Bounds on ground-state correlations in the Hubbard model on a chain with four-rings, hexagons and four sites per cell at n = 1

Spin-½ electrons move on an infinite one-dimensional lattice with sites A, B, C and D in each cell. Each cell's bonds, with the far end's cell offset in brackets, are of two types:
  α: A–C, A–D, B–C, B–D
  β: C–D(1), D–C(1)
Coordination numbers are 2 for A and B, and 4 for C and D.

  H = −Σ_bonds t T_ij + Σ_sites (U/2) q_i²,

with T_ij = Σ_σ (c†_iσ c_jσ + h.c.) and q_i = n_i − 1. Here t = 1 and U = 2. There is n = 1 electron per site, and e is the ground-state energy per site. What can be proved about ⟨q(C0)²⟩ and ⟨T(C0,D1)⟩ and about other local means, in any ground state averaged over the translations and point symmetries of H? Sites are named by position, so B1 is site B of cell 1.

Bounds and proved ranges are rounded outwards (lower ends down, upper ends up). Percentages and ratios come from the printed numbers.

Averaging also over spin rotations and the particle–hole symmetry changes none of the means bounded here. The state's expectation values (moments) have the given density, and obey four more kinds of constraint. Minimizing and maximizing a mean over all symmetric moments that do so is a semidefinite program, whose dual certifies the range.

Positivity: ⟨O†O⟩ ≥ 0 for every O on one bond, and for all linear combinations of the following. Operators are taken from windows: those of radius 0 to 3, counted in bonds, around the site C0 hold 1, 5, 12 and 20 sites. The largest supplies c_i; b_i. That of radius 2 supplies S_i; {n_i, n_i²}; c_i c_i; c†_i c_j; c_i c_j; q_i c_j; S_i c_j; c†_i c_j c_j. Here a pair i, j is a bond; b_iσ = (2n_i,−σ − 1)c_iσ; S is the spin. Adjoints and all spin components are included. Positivity is also imposed for all O on the sites A0 B0 C0 D1. These involve 780 moments and give e ≥ −1.0266.

Energy: a ground state lies below every trial state. Uncorrelated sites, filled at random so as to minimize just the on-site terms, have energy 0. A Hartree–Fock state in a doubled cell (local spins up to 0.32, hardly any net spin) gives e ≤ −0.9586. Matrix-product states of bond dimension 16, 40 and 100 give e ≤ −0.9578, −0.9809 and −0.9906. So the moments' energy is held below −0.9906.

Stationarity: ⟨[H, O]⟩ = 0 for every number-conserving O. A search among O of low degree gave 24 independent equations with no new moments, raising the bound to −1.0223. Examples follow. We write P_ij = c†_i↑ c†_i↓ c_j↓ c_j↑ + h.c., X_ij = Σ_σ (c†_iσ c_jσ + h.c.)(n_i,−σ − ½), Y_ij = Σ_σ (c†_iσ c_jσ + h.c.)(n_i,−σ − n_j,−σ)², S_ij = ½ c†_i σ c_j + h.c. (σ being the Pauli matrices) and R_kij = c†_k↑ c†_k↓ (c_i↓ c_j↑ + c_j↓ c_i↑) + h.c.
O = Σ_σ (n_i,−σ − ½) c†_iσ c_jσ − h.c., with i = D2, j = C1, gives after merging equivalent terms
  −1 + 2⟨q(C1)²⟩ + 2⟨X(D2,A1)⟩ − ⟨q(C1) q(D2)⟩ + 4⟨S(C1)·S(D2)⟩ + 2⟨P(C1,D2)⟩ + ⟨Y(C1,D2)⟩ + ⟨X(D0,D2)⟩ − ⟨q(D2) T(C1,A2)⟩ + 4⟨S(D2)·S(C1,A2)⟩ + 2⟨R(D2,C1,A2)⟩ − 0.5⟨q(D2) T(C1,C3)⟩ + 2⟨S(D2)·S(C1,C3)⟩ + ⟨R(D2,C1,C3)⟩ = 0.
From the best trial state's unrounded means these terms are about −1.00, 0.80, 0.02, 0.07, −0.39, 0.14, 0.51, 0.01, 0.17, −0.63, 0.34, 0.08, −0.29 and 0.16, with sum −0.01. Without stationarity, the moments found at the lowest and highest ⟨q(C0)²⟩ make it −0.75 and 0.62.
O = Σ_σ (n_i,−σ − ½) c†_iσ c_jσ − h.c., with i = C0, j = A0, gives after merging equivalent terms
  −1 + 2⟨q(C0)²⟩ − ⟨q(A0) q(C0)⟩ + 4⟨S(A0)·S(C0)⟩ + 2⟨P(A0,C0)⟩ + ⟨Y(A0,C0)⟩ + ⟨X(C0,D0)⟩ − 0.5⟨q(C0) T(A0,B0)⟩ + 2⟨S(C0)·S(A0,B0)⟩ + ⟨R(C0,A0,B0)⟩ − ⟨q(C0) T(A0,D1)⟩ + 4⟨S(C0)·S(A0,D1)⟩ + 2⟨R(C0,A0,D1)⟩ = 0.
From the best trial state's unrounded means these terms are about −1.00000, 0.80342, 0.08610, −0.57968, 0.17220, 0.61765, 0.00875, 0.08608, −0.24082, 0.17215, 0.16910, −0.63332 and 0.33820, with sum −0.00017. Without stationarity, the moments found at the lowest and highest ⟨q(C0)²⟩ make it −0.66 and 0.51.
O = Σ_σ (n_i,−σ − ½) c†_iσ c_jσ − h.c., with i = A0, j = C0, gives after merging equivalent terms
  −1 + 2⟨q(A0)²⟩ + ⟨X(A0,B0)⟩ − ⟨q(A0) q(C0)⟩ + 4⟨S(A0)·S(C0)⟩ + 2⟨P(A0,C0)⟩ + ⟨Y(A0,C0)⟩ + 2⟨X(A0,D1)⟩ − 0.5⟨q(A0) T(C0,D0)⟩ + 2⟨S(A0)·S(C0,D0)⟩ + ⟨R(A0,C0,D0)⟩ = 0.
From the best trial state's unrounded means these terms are about −1.000, 0.518, 0.206, 0.086, −0.580, 0.172, 0.618, 0.031, 0.096, −0.341 and 0.193, with sum −0.001. Without stationarity, the moments found at the lowest and highest ⟨q(C0)²⟩ make it −0.29 and 0.18.

Stability: the state is a ground state of H − μN for some chemical potential μ, so ⟨O†[H − μN, O]⟩ ≥ 0. This is imposed for linear combinations of one-site operators from the window of radius 2. Particle–hole symmetry allows μ = 0, so they may add or remove particles. For Hermitian O it is the sum rule ⟨[O, [H, O]]⟩ ≥ 0:
  O = q(C0) gives 2⟨T(A0,C0)⟩ + 2⟨T(C0,D1)⟩ ≥ 0.

The table has the proved ranges as constraints are added, and then as some are weakened again.
constraints | ⟨q(C0)²⟩ | ⟨T(C0,D1)⟩ | seconds
single bonds and energy | 0.029 to 0.890 | −1.142 to 2.000 | <0.1
positivity and energy | 0.271 to 0.501 | 0.661 to 1.046 | 3
+ stationarity | 0.336 to 0.466 | 0.750 to 0.955 | 4
+ stability | 0.336 to 0.465 | 0.750 to 0.954 | 4
all four, with the mean-field ceiling −0.9586 | 0.313 to 0.480 | 0.662 to 0.993 | 4
no energy ceiling | 0.252 to 0.487 | 0.440 to 1.043 | 4
no energy ceiling and no stability | 0.000 to 1.000 | −1.282 to 1.282 | 3
For ⟨q(C0)²⟩, stationarity narrows the range by 43%. With no ceiling it is 1.8 times as wide, and there stability cuts 77% of the range. For ⟨T(C0,D1)⟩, stationarity narrows the range by 47%. With no ceiling it is 3.0 times as wide, and there stability cuts 76% of the range.

With all constraints, the proved ranges are these, beside uncertified values.
mean | bonds apart | proved range | best trial state | mean field
⟨q(C0)²⟩ | 0 | 0.336 to 0.465 | 0.402 | 0.475
⟨q(A0)²⟩ | 0 | 0.207 to 0.330 | 0.259 | 0.301
⟨T(C0,D1)⟩ | 1 | 0.750 to 0.954 | 0.839 | 0.869
⟨T(A0,C0)⟩ | 1 | 0.821 to 0.937 | 0.902 | 0.912
⟨S(C0)·S(D1)⟩ | 1 | −0.214 to −0.012 | −0.098 | −0.083
⟨S(A0)·S(C0)⟩ | 1 | −0.242 to −0.063 | −0.145 | −0.113
⟨S(C0)·S(D0)⟩ | 2 | −0.176 to 0.174 | 0.023 | 0.013
⟨S(D0)·S(D2)⟩ | 2 | −0.251 to 0.250 | 0.011 | 0.013
⟨S(A0)·S(D1)⟩ | 2 | −0.193 to 0.138 | 0.031 | 0.036
⟨S(A0)·S(B0)⟩ | 2 | −0.212 to 0.157 | 0.134 | 0.117
⟨q(A0) q(C0)⟩ | 1 | −0.136 to −0.037 | −0.086 | −0.104
⟨q(C0) q(D1)⟩ | 1 | −0.178 to 0.013 | −0.071 | −0.094
⟨q(C0) q(D0)⟩ | 2 | −0.151 to 0.109 | −0.008 | −0.0005
⟨q(A0) q(B0)⟩ | 2 | −0.138 to 0.070 | −0.053 | −0.068
⟨q(A0) q(D1)⟩ | 2 | −0.080 to 0.076 | −0.003 | −0.001
⟨P(C0,D1)⟩ | 1 | −0.001 to 0.153 | 0.071 | 0.094

The sign of the spin correlation is antiferromagnetic for ⟨S(C0)·S(D1)⟩ and ⟨S(A0)·S(C0)⟩, and left open for ⟨S(C0)·S(D0)⟩, ⟨S(D0)·S(D2)⟩, ⟨S(A0)·S(D1)⟩ and ⟨S(A0)·S(B0)⟩. The ranges prove, for instance, ⟨q(C0)²⟩ > ⟨q(A0)²⟩. They exclude the mean-field value of ⟨q(C0)²⟩. The energy itself is known to 3.2% of the 0.9906 gained over the uncorrelated sites: −1.0223 ≤ e ≤ −0.9906.